Bounds from concavity in the extended Hubbard model on the dimerized chain at n = 1

Spin-½ electrons move on an infinite one-dimensional lattice with sites A and B in each cell. Each cell's bonds, with the far end's cell offset in brackets, are of two types:
  α (strong): A–B, with t = 1, V = 2
  β (weak): B–A(1), with t = 0.8, V = 1.6
Each site has two bonds.

  H = Σ_bonds [−t T_ij + V q_i q_j] + Σ_sites (U/2) q_i²,

with T_ij = Σ_σ (c†_iσ c_jσ + h.c.) and q_i = n_i − 1. Here U = 16. There is n = 1 electron per site, and e is the ground-state energy per site. What do energy bounds at other values of U prove about w = ⟨∂H/∂U⟩ per site, in any ground state at U = 16?

Bounds on e and w are rounded outwards (lower ones down, upper ones up). Gaps come from the printed numbers.

Here w = 0.5⟨q_i²⟩, averaged over equivalent terms. The ground state at U = 16 is a trial state at any other U, so e(U) ≤ e(16) + (U − 16)w. A lower bound at a larger U therefore limits w from below, and one at a smaller U from above.

Lower bounds come from Anderson's argument. In a symmetry-averaged state equivalent terms have equal means, so one cell of H has the same mean as any cluster operator h with the same total coefficient for each type of term. That mean is at least the lowest level of h over all particle numbers. All sites are equivalent. The coefficients are optimized on the sites A0 B0 A1 B1, and then on A0 B0 A1 B1 A2 B2 A3 B3, there with T_ij and S_i·S_j allowed on further pairs (S_i the spin at i), in 7 s a point. Sites are named by position, so B1 is site B of cell 1. Upper bounds are from matrix-product states of bond dimension up to 56. The gap between the two is given relative to the energy that the upper bound gains over uncorrelated sites, filled at random so as to minimize just the on-site terms. These have energy 0.

At U = 16, with sites numbered from 1 as listed, the coefficients on four sites round to
  h = −(T_12 + T_34)/2 − 0.8 T_23 + 0.29(q_1² + q_4²)/2 + 15.71(q_2² + q_3²)/2 + 2(q_1 q_2 + q_3 q_4)/2 + 1.6 q_2 q_3.
With 0, 1, 2, … electrons the lowest levels are about 19.60, 8.32, 0.05, −0.15, −0.357, −0.15, 0.05, 8.32, 19.60. The proved minimum gives e ≥ −0.3568/2 = −0.1784.

At U = 32, the coefficients on four sites round to
  h = −(T_12 + T_34)/2 − 0.8 T_23 + 0.14(q_1² + q_4²)/2 + 31.86(q_2² + q_3²)/2 + 2(q_1 q_2 + q_3 q_4)/2 + 1.6 q_2 q_3.
The levels are about 35.60, 16.26, 0.02, −0.06, −0.167, −0.06, 0.02, 16.26, 35.60. The proved minimum gives e ≥ −0.1673/2 ≥ −0.0837.

The table's other lower bounds, including all those on 8 sites, come from separate certificates that are not shown. Unless stated otherwise, what follows uses the better lower bound in each row.
U | lower bound, 4 sites | lower bound, 8 sites | upper bound | gap
0 | −2.1844 | −2.1030 | – | –
4 | −0.8629 | −0.7435 | – | –
8 | −0.4012 | −0.3623 | −0.3609 | 0.39%
12 | −0.2482 | −0.2314 | – | –
16 | −0.1784 | −0.1686 | −0.1680 | 0.36%
24 | −0.1140 | −0.1088 | – | –
32 | −0.0837 | −0.0802 | −0.0798 | 0.50%
48 | −0.0547 | −0.0525 | – | –
64 | −0.0406 | −0.0390 | – | –

The chords from U = 16 are:
  to 0: w ≤ (−0.1680 + 2.1030)/16 ≤ 0.121
  to 4: w ≤ (−0.1680 + 0.7435)/12 ≤ 0.048
  to 8: w ≤ (−0.1680 + 0.3623)/8 ≤ 0.025
  to 12: w ≤ (−0.1680 + 0.2314)/4 ≤ 0.016
  to 24: w ≥ (−0.1088 + 0.1680)/8 ≥ 0.007
  to 32: w ≥ (−0.0802 + 0.1680)/16 ≥ 0.005
  to 48: w ≥ (−0.0525 + 0.1680)/32 ≥ 0.003
  to 64: w ≥ (−0.0390 + 0.1680)/48 ≥ 0.002
So 0.007 ≤ w ≤ 0.016, from U = 24 and 12. The trial state has 0.011 (uncertified). With four sites the range is 0.006 to 0.021.

At U = 8 the best chords go to 12 and 4: w ≥ (−0.2314 + 0.3609)/4 ≥ 0.032 and w ≤ (−0.3609 + 0.7435)/4 ≤ 0.096, against 0.049 in the trial state.
At U = 32 the best chords go to 48 and 24: w ≥ (−0.0525 + 0.0798)/16 ≥ 0.001 and w ≤ (−0.0798 + 0.1088)/8 ≤ 0.004, against 0.003 in the trial state.
Thus w falls by at least 0.028 from U = 8 to 32. Concavity also fills in the table: e(20) is at least the average of −0.1686 and −0.1088, so at least −0.1387, and at most −0.1680 + 4 × (0.016) ≤ −0.1040.